Delsarte–Yudin bounds for 29 axes on ℝP² with the double-Gaussian potential exp(−6r²) − 0.5 exp(−18r²)

N = 29 undirected axes in ℝ³ act as classical particles. Two at an angle θ have the distance r = sin θ. The energy E sums exp(−6r²) − 0.5 exp(−18r²) over all 406 pairs, and E₀ is its minimum. Particles may coincide.

Bounds are rounded outwards (lower ones down, upper ones up). Gaps and the slack on the trial come from the printed bounds.

Write exp(−6r²) − 0.5 exp(−18r²) as f(t), with t = cos²θ. The zonal polynomials of ℝP² are P₁ = (3t − 1)/2, P₂ = (35t² − 30t + 3)/8, P₃ = (231t³ − 315t² + 105t − 5)/16, P₄ = (6435t⁴ − 12012t³ + 6930t² − 1260t + 35)/128, P₅ = (46189t⁵ − 109395t⁴ + 90090t³ − 30030t² + 3465t − 63)/256, … By the addition theorem, each structure factor S_k = 1 + (2/29) Σ_pairs P_k(t) is a sum of squares. For h = Σ c_k P_k,
E = 420.5 c₀ − 14.5 h(1) + Σ_pairs (f − h) + 14.5 Σ_(k≥1) c_k S_k,
so E₀ ≥ 420.5 c₀ − 14.5 h(1) if h ≤ f and c₁, c₂, … ≥ 0. Numerically f = 0.0792 + 0.267 P₁ + 0.208 P₂ + 0.0704 P₃ − 0.0151 P₄ − 0.0387 P₅ − 0.0325 P₆ + … The negative P₄ term rules out h = f.

Linear programs find h, and interval arithmetic proves h ≤ f. The dual optimum (uncertified) gives a particle w partners at each contact point t, and its first negative S_k shows the least degree worth trying next.
degree | t (w) with w ≥ 0.01 | f(t) | lower bound | next S_k ≤ −0.002 (k ≤ 30) | seconds
1 | 0.31 (28) | 0.016 | 6.4 | S₂ = −9.3 | 0.03
2 | 0 (12.4), 0.554 (15.6) | 0.002, 0.069 | 16.01 | S₃ = −7.0 | 0.02
3 | 0.072 (15.4), 0.558 (11.5), 1 (1.1) | 0.004, 0.07, 0.5 | 20.838 | S₆ = −2.6 | 0.02
6 | 0 (3.1), 0.101 (12.7), 0.568 (11.1), 1 (1.1) | 0.002, 0.005, 0.075, 0.5 | 20.920 | S₇ = −1.3 | 0.03
8 | 0.04 (9.5), 0.153 (6.6), 0.571 (10.8), 1 (1.1) | 0.003, 0.006, 0.076, 0.5 | 20.960 | S₁₅ = −1.3 | 0.03
15 | 0.033 (6.8), 0.078 (4.2), 0.164 (5.2), 0.571 (10.8), 1 (1.1) | 0.003, 0.004, 0.007, 0.076, 0.5 | 20.961 | – | 0.04

The best of 300 descents puts the particles on 15 sites, to within r = 0.02: 14 sites holding 2 and 1 site holding 1. Between sites t runs from 0.001 to 0.673. Its S_k start 0.0034, 0.0046, 0.048, 1.1, 6.7, 0.59. Its verified energy gives 20.961 ≤ E₀ ≤ 21.220. Random positions average 32.16, so the correlation energy (the amount that the upper bound saves) is 10.94. Relative to the correlation energy, the gap is 135% at degree 1, 48% at 2, 3.5% at 3, 2.7% at 6, 2.4% at 8 and 2.4% at 15.

A short certificate is exactly
h = 0.06707 + 0.2188 P₁ + 0.1579 P₂ + 0.0484 P₃ + 0.0051 P₆ + 0.0027 P₇,
with h ≤ f proved on 11 subintervals. It has h(1) = 0.49997 against f(1) = 0.5, so E₀ ≥ 20.953. Its slack on the trial is 0.267. From unrounded values, the S_k supply 41.2% of that, including S₁ (4.1%), S₂ (3.9%), S₃ (12.6%), S₆ (16.4%) and S₇ (4.2%). The table shares out the rest, assigning the trial's pairs to the nearest local minimum of f − h.
t | P₁, P₂, P₃, P₆, P₇ | f | h | pairs | share of slack
0.041 | −0.439, 0.229, −0.076, −0.189, 0.208 | 0.00317 | 0.00316 | 144 | 1.9%
0.15 | −0.275, −0.089, 0.278, 0.061, −0.19 | 0.00610 | 0.00607 | 90 | 2.0%
0.571 | 0.357, −0.34, −0.296, −0.076, −0.256 | 0.07601 | 0.07599 | 158 | 54.7%
1 | 1, 1, 1, 1, 1 | 0.50000 | 0.49997 | 14 | 0.2%

The same h gives E₀ ≥ 0.033535N² − 0.249985N for every N.
N | lower | trial's sites × occupancy | upper
27 | 17.697 | 12×2 + 3×1 | 17.965
28 | 19.291 | 13×2 + 2×1 | 19.548
29 | 20.953 | 14×2 + 1×1 | 21.220
30 | 22.681 | 14×2 + 2×1 | 23.052
31 | 24.477 | 1×3 + 14×2 | 24.871

Must particles come close? If all pairs have r ≥ r₀, h ≤ f is only needed there, and degree 30 gives E ≥ 20.993 for r₀ = 0.02, E ≥ 21.149 for r₀ = 0.05 and E ≥ 21.622 for r₀ = 0.1. The last exceeds the upper bound, so every ground state has a pair with r < 0.1.